Completing the square for a quartic double well

A particle on the line has H = −d²/dx² + V with V = x⁴/4 − 4x² − 2x (ħ²/2m = 1). E₀ is its lowest energy. Bound E₀ from below by factorizing H, and from above by a trial state.

Bounds are rounded outwards (lower ones down, upper ones up). Gaps, and the percentages by which bounds miss, come from the rounded numbers as printed.

For real W(x), integrating ‖ψ′ + Wψ‖² by parts gives H = A†A + U, with A = d/dx + W and U = V + W′ − W². As A†A ≥ 0, E₀ ≥ inf U, and a number lies under U if the difference can be written with no negative term.

With W = ax², U = (1/4 − a²)x⁴ − 4x² + (2a − 2)x, and inf U is largest near a = 0.0390. For W = x²/10,
  W′ = x/5 and W² = x⁴/100
  U = 6x⁴/25 − 4x² − 9x/5
  U + 22 = 6x⁴/25 − 4x² − 9x/5 + 22 = (6/25)(x² − 9)² + (8/25)(x − 45/16)² + 23/800 ≥ 0
so E₀ ≥ −22.

With W = bx² + a, U = (1/4 − b²)x⁴ − (2ab + 4)x² + (2b − 2)x − a², and inf U is largest near a = −4.17 and b = 0.500. For W = x²/2 − 25/6,
  W′ = x and W² = x⁴/4 − 25x²/6 + 625/36
  U = x²/6 − x − 625/36
  U + 679/36 = x²/6 − x + 3/2 = (1/6)(x − 3)² ≥ 0
so E₀ ≥ −679/36 > −18.862.

Upper bound. The mean energy of any trial state is at least E₀. Take ψ = φ = e^(−3(x − 23/8)²/2), so that ψ′/φ = 69/8 − 3x. Averaging over the normalized φ², x is Gaussian with mean 23/8 and variance 1/6, so ⟨x⟩ = 23/8, ⟨x²⟩ = 1619/192 and ⟨x⁴⟩ = 942115/12288. Then
  kinetic = ⟨9x² − 207x/4 + 4761/64⟩ = 4857/64 − 4761/32 + 4761/64 = 3/2
  potential = ⟨x⁴/4 − 4x² − 2x⟩ = 942115/49152 − 1619/48 − 23/4 = −998365/49152
and E₀ ≤ 3/2 − 998365/49152 < −18.811.

So −18.862 ≤ E₀ ≤ −18.811, a gap of 1.7% of the zero-point energy (2.95). Numerically (uncertified) E₀ ≈ −18.8284. On the same scale the lower bounds −22.000 and −18.862 miss it by 108% and 1.1%, and the upper by 0.59%. In the numerical state, and for the last W, ⟨A†A⟩ makes up 1% of E₀ + 679/36 and ⟨U + 679/36⟩ the other 99%.